A Delsarte–Yudin test of the 2-element subsets of 22 objects with all antipodes as a ground state of 1/(r² + 2) on S²⁰

N = 462 classical particles lie on the unit sphere in ℝ²¹, and r is the chord between two. The energy E sums 1/(r² + 2) over all 106491 pairs, and E₀ is its minimum. The candidate is the vectors in ℝ²² with 2 entries 20 and 20 entries −2, normalized, in the hyperplane of zero sum, together with their negatives.

Bounds are rounded outwards (lower ones down, upper ones up). Unlike other decimals, differences from a bound (also as percentages) use its printed value, and shares of the slack are rounded so that they add up.

Each has squared length 880. Moving j of the positive entries, in C(2, j) C(20, j) ways, lowers the dot product by 484j, so the inner product of the unit vectors is 1 − (11/20)j. The negatives repeat each count with the opposite sign.

With t = x·y = 1 − r²/2, a pair has f(t) = 1/(4 − 2t). The zonal polynomials of S²⁰ are P₁ = t, P₂ = (21t² − 1)/20, P₃ = (23t³ − 3t)/20, P₄ = (575t⁴ − 138t² + 3)/440, P₅ = (135t⁵ − 50t³ + 3t)/88, … Decimals are calculated from unrounded values, and then rounded.
t | partners n | f | P₂ | P₃ | P₄ | P₅
−1 | 1 | 1/6 | 1 | −1 | 1 | −1
−9/20 | 40 | 10/49 | 1301/8000 | −5967/160000 | −159/51200 | 41607/5120000
−1/10 | 190 | 5/21 | −79/2000 | 277/20000 | 61/16000 | −457/160000
1/10 | 190 | 5/19 | −79/2000 | −277/20000 | 61/16000 | 457/160000
9/20 | 40 | 10/31 | 1301/8000 | 5967/160000 | −159/51200 | −0.0081264
So E/N = ½ Σ n f = 1061519/18228. The candidate's structure factors S_k = 1 + Σ n P_k are S₁ = 0, S₂ = 0, S₃ = 0, S₄ = 10241/3200, S₅ = 0, so it's a 3-design. Any configuration's S_k are sums of squares, and for h = Σ c_k P_k,
2E/N = 462c₀ − h(1) + Σ n (f − h) + Σ_(k≥1) c_k S_k.
A bound needs h ≤ f and c₁, c₂, … ≥ 0.

In an ideal 4-design, the 461 partners would have Σt = −1, Σt² = 21, Σt³ = −1, Σt⁴ = 43/23. Radau quadrature puts them at −1 and the roots of 23t² − 1, that is at −1, −0.2085, 0.2085, with weights 1, 230, 230. Let h touch f nearby. The divided differences of f at −1, −1/5, −1/5, 1/5, 1/5 are
order 0: 1/6, 5/22, 5/22, 5/18, 5/18
order 1: 5/66, 25/242, 25/198, 25/162
order 2: 25/726, 125/2178, 125/1782
order 3: 125/6534, 625/19602
order 4: 625/58806
Newton's products expand as
t + 1 = 1 + P₁
(t + 1)(t + 1/5) = 26/105 + (6/5) P₁ + (20/21) P₂
(t + 1)(t + 1/5)² = 8/75 + (328/575) P₁ + (4/3) P₂ + (20/23) P₃
(t + 1)(t + 1/5)²(t − 1/5) = 352/60375 + (312/2875) P₁ + (8/21) P₂ + (24/23) P₃ + (88/115) P₄
So h = 0.2530536 + (58225/450846) P₁ + (500/8019) P₂ + (6250/225423) P₃ + (500/61479) P₄. The slack f − h = (625/58806)(t + 1)(t + 1/5)²(t − 1/5)²/(2 − t) is nonnegative on [−1, 1). Hence E₀/N ≥ (462c₀ − h(1))/2 ≈ (462 × 0.2530536 − 3139/6534)/2, and
58.2151 ≤ E₀/N ≤ 58.2357.

These bounds differ by 0.0206, which is 21% of the 0.0990 saved over random positions. Of the slack, 6.1% comes from t = −9/20, 1.9% from t = −1/10, 2.6% from t = 1/10, 25.7% from t = 9/20 and 63.7% from S₄.

Lower degrees give 57.56 (degree 1, contacts at −0.002), 58.00 (degree 2, contacts at −1, 0.043) and 58.210 (degree 3, contacts at −0.237, 0.192).